Density-matrix bounds for TlF as its bond stretches, (8e, 7o)

The bond length is set to r = 1.8, 2.09, 2.5, 3, 3.6, 4.2 and 5.2 Å. At each point H is the Coulomb Hamiltonian of 8 electrons in the 7 natural orbitals of a ¹A₁ CASSCF/def2-SVP (core potential on Tl) solution, with 11 inner orbitals (6 a₁, 1 a₂, 2 b₁, 2 b₂) kept full. This finite model is defined by its integrals in double precision, and its lower bounds say nothing about the continuum.

Orbitals at 2.09 Å (C2v labels; main atomic weights; outer means beyond the valence shells):
1 (a₁): F 2sσ
2 (b₁), 3 (b₂): F 2pπ
4 (a₁): σ on F; F 2p 84%, Tl 6p 10%
5 (a₁): partly outer F pσ
6 (b₁), 7 (b₂): outer F pπ

E(r) is H's lowest singlet eigenvalue, in millihartree (mEh) from −270.906 hartree. The correlation energy will mean its depth below the restricted Hartree–Fock solution of H that is reached from Φ, the closed-shell determinant of these orbitals with most weight in that state. How do the lower bounds hold up along this path, and do MP2 or coupled cluster fall below them?

Energy bounds are rounded outwards (lower ones down, upper ones up), and MP2, CCSD and CCSD(T) energies towards E. The bounds' gaps, and the percentages that follow, come from the printed numbers.

⟨H⟩ is linear in the one- and two-electron density matrices (the moments), so its minimum under conditions that every state obeys is a lower bound, here certified in interval arithmetic. The minimizing moments are called the optimum. With annihilators a, occupations n = a†a and their total N, ⟨B†B⟩ ≥ 0 for any linear combination B of monomials aa (D), a†a† (Q) or a†a (G). For aaa (T1) or a†aa (T2), the three-electron terms cancel in ⟨B†B + BB†⟩ ≥ 0. The moments are spin-invariant, and obey the sum rules ⟨X(N − 8)⟩ = ⟨XS_z⟩ = 0 for X = 1 or a†a.

Full CI gives the trial state Ψ (¹A₁), which is numerically exact, so the gaps below are the lower bounds' own slack.
r | natural occupations | weight of Φ | correlation energy | E ≤
1.8 Å | 2.00 1.98 1.98 1.98 0.02 0.02 0.02 | 0.97 | 98.0 | −55.823
2.09 Å | 2.00 1.98 1.98 1.98 0.02 0.02 0.02 | 0.97 | 101 | −101.704
2.5 Å | 2.00 1.98 1.98 1.97 0.03 0.02 0.02 | 0.97 | 103 | −73.697
3 Å | 2.00 1.98 1.98 1.97 0.03 0.02 0.02 | 0.97 | 102 | −22.437
3.6 Å | 2.00 1.98 1.98 1.97 0.03 0.02 0.02 | 0.97 | 100 | 25.753
4.2 Å | 2.00 1.98 1.98 1.97 0.03 0.02 0.02 | 0.97 | 100 | 59.601
5.2 Å | 2.00 1.99 1.99 1.22 0.78 0.01 0.01 | 0.60 | 152 | 75.166

Lower bounds, with each gap as a share of the correlation energy:
r | DQ | DQG | DQG+T1 | DQG+T1+T2
1.8 Å | −548 (502%) | −57.665 (1.9%) | −57.375 (1.6%) | −56.024 (0.21%)
2.09 Å | −611 (504%) | −103.72 (2.0%) | −103.401 (1.7%) | −101.930 (0.22%)
2.5 Å | −585 (496%) | −75.83 (2.1%) | −75.464 (1.7%) | −73.933 (0.23%)
3 Å | −521 (489%) | −24.60 (2.1%) | −24.187 (1.7%) | −22.663 (0.22%)
3.6 Å | −460 (486%) | 23.63 (2.1%) | 24.064 (1.7%) | 25.541 (0.21%)
4.2 Å | −420 (480%) | 57.44 (2.2%) | 57.936 (1.7%) | 59.395 (0.21%)
5.2 Å | −355 (283%) | 71.29 (2.6%) | 73.272 (1.2%) | 75.078 (0.058%)
mean seconds | 0.04 | 0.09 | 0.2 | 0.8

Next is the DQG optimum, uncertified. An eigenvalue is the least value of a condition's mean square over B with coefficients of norm 1 (– if above −10⁻⁵).
r | DQG gap | largest difference from Ψ's occupations | T1 eigenvalue | T2 eigenvalue | gap closed by T1
1.8 Å | 1.842 | 0.0009 | −0.00031 | −0.00048 | 16%
2.09 Å | 2.016 | 0.0014 | −0.00035 | −0.00050 | 16%
2.5 Å | 2.133 | 0.0020 | −0.00042 | −0.00063 | 17%
3 Å | 2.163 | 0.0022 | −0.00047 | −0.00065 | 19%
3.6 Å | 2.123 | 0.0024 | −0.00049 | −0.00095 | 20%
4.2 Å | 2.161 | 0.0027 | −0.00066 | −0.0014 | 23%
5.2 Å | 3.876 | 0.013 | −0.0016 | −0.0035 | 51%

At 2.09 Å, Ψ has the leading weights |2222000⟩ 0.970, |2121110⟩ 0.0062, |2211101⟩ 0.0062 (digits are occupations of that point's natural orbitals, in order). The DQG optimum violates T2, for example on orbitals 2, 3 [F 2pπ], 5 [partly outer F pσ] and 6, 7 [outer F pπ]. Take B₁ = a†₅↓a₇↑a₃↑ and B₂ = a†₅↓a₆↑a₂↑ (braces are anticommutators).
rounded mean of | Ψ | DQG
{B₁†, B₁} = n₃↑(1−n₅↓)n₇↑ + (1−n₃↑)n₅↓(1−n₇↑) = n₅↓ − n₃↑n₅↓ + n₃↑n₇↑ − n₅↓n₇↑ | 0.00033 | −0.00001
{B₂†, B₂} = n₂↑(1−n₅↓)n₆↑ + (1−n₂↑)n₅↓(1−n₆↑) | 0.00033 | −0.00001
{B₁†, B₂} = [(1−n₅↓) + n₅↓]a†₃↑a†₇↑a₆↑a₂↑ = a†₃↑a†₇↑a₆↑a₂↑ | 0.00012 | 0.00015
The last column's −0.00001 for B₁ is already impossible, and the cross term makes it worse. For B = B₁ − B₂, ⟨B†B + BB†⟩ = −0.00001 − 0.00001 − 2×0.00015 = −0.00032, against 0.00042 in Ψ. Alone, this 2×2 block gives E ≥ −103.703, closing 0.8% of the gap.

That optimum also violates T1, for example on orbitals 4 [σ on F] and 5 [partly outer F pσ]. For B = a₅↓a₅↑a₄↑, {B†, B} = n₄↑n₅↑n₅↓ + (1−n₄↑)(1−n₅↑)(1−n₅↓) = 1 − n₄↑ − n₅↑ − n₅↓ + n₄↑n₅↑ + n₄↑n₅↓ + n₅↑n₅↓ has the mean 0.00032 in Ψ, but −0.00008 in that optimum. Alone, this inequality gains next to nothing.

At 5.2 Å, where the DQG gap is largest in mEh, Ψ has the leading weights |2222000⟩ 0.601, |2220200⟩ 0.388, |2112011⟩ 0.0028. The DQG optimum violates T2, for example on orbitals 3 [F 2pπ] and 6, 7 [outer F pπ]. For B = a†₆↓a₇↑a₃↑, {B†, B} = n₃↑(1−n₆↓)n₇↑ + (1−n₃↑)n₆↓(1−n₇↑) = n₆↓ − n₃↑n₆↓ + n₃↑n₇↑ − n₆↓n₇↑ has the mean 0.0002 in Ψ, but −0.0005 in that optimum. Alone, this inequality gives E ≥ 71.34, closing 1.3% of the gap.

That optimum also violates T1, for example on orbitals 2 [F 2pπ] and 6 [outer F pπ]. For B = a₆↑a₂↓a₂↑, {B†, B} = n₂↑n₂↓n₆↑ + (1−n₂↑)(1−n₂↓)(1−n₆↑) = 1 − n₂↑ − n₂↓ − n₆↑ + n₂↑n₂↓ + n₂↑n₆↑ + n₂↓n₆↑ has the mean 0.0001 in Ψ, but −0.0005 in that optimum. Alone, this inequality gains next to nothing.

MP2, CCSD (iterated from the CISD amplitudes) and CCSD(T) are floating-point values for the same H, on the restricted Hartree–Fock solution that Φ relaxes to. A value below a lower bound is marked with the first rung that shows it. Unmarked values lie above E.
r | HOMO–LUMO gap (hartree) | MP2 | CCSD | CCSD(T)
1.8 Å | 1.63 | −56.94 < DQG+T1+T2 | −55.03 | −55.49
2.09 Å | 1.49 | −103.24 < DQG+T1+T2 | −100.82 | −101.33
2.5 Å | 1.37 | −75.42 < DQG+T1+T2 | −72.78 | −73.31
3 Å | 1.27 | −24.17 < DQG+T1+T2 | −21.58 | −22.05
3.6 Å | 1.17 | 23.7 < DQG+T1 | 26.55 | 26.13
4.2 Å | 1.05 | 56.5 < DQG | 60.43 | 59.98
5.2 Å | 0.15 | 138.1 | 83.6 | −311.9 < DQG
MP2 is below this H's exact energy at 1.8 Å, 2.09 Å, 2.5 Å, 3 Å, 3.6 Å and 4.2 Å, at 4.2 Å by at least 59.395 − 56.5 = 2.895 mEh (2.9% of the correlation energy). CCSD(T) is below this H's exact energy at 5.2 Å, by at least 75.078 − (−311.9) = 386.978 mEh (255% of the correlation energy).

One point's lower bound and another's upper bound enclose E(5.2 Å) − E(2.09 Å), which the trial energies put at 176.87.
conditions | at least | at most | width over that
DQG | 71.29 − (−101.704) = 172.994 | 75.166 − (−103.72) = 178.886 | 3.3%
DQG+T1 | 73.272 − (−101.704) = 174.976 | 75.166 − (−103.401) = 178.567 | 2.0%
DQG+T1+T2 | 75.078 − (−101.704) = 176.782 | 75.166 − (−101.930) = 177.096 | 0.18%
DQG proves that 2.09 Å is the lowest of these points in this orbital space, whereas DQ cannot rule out 1.8 Å, 2.5 Å, 3 Å, 3.6 Å, 4.2 Å or 5.2 Å.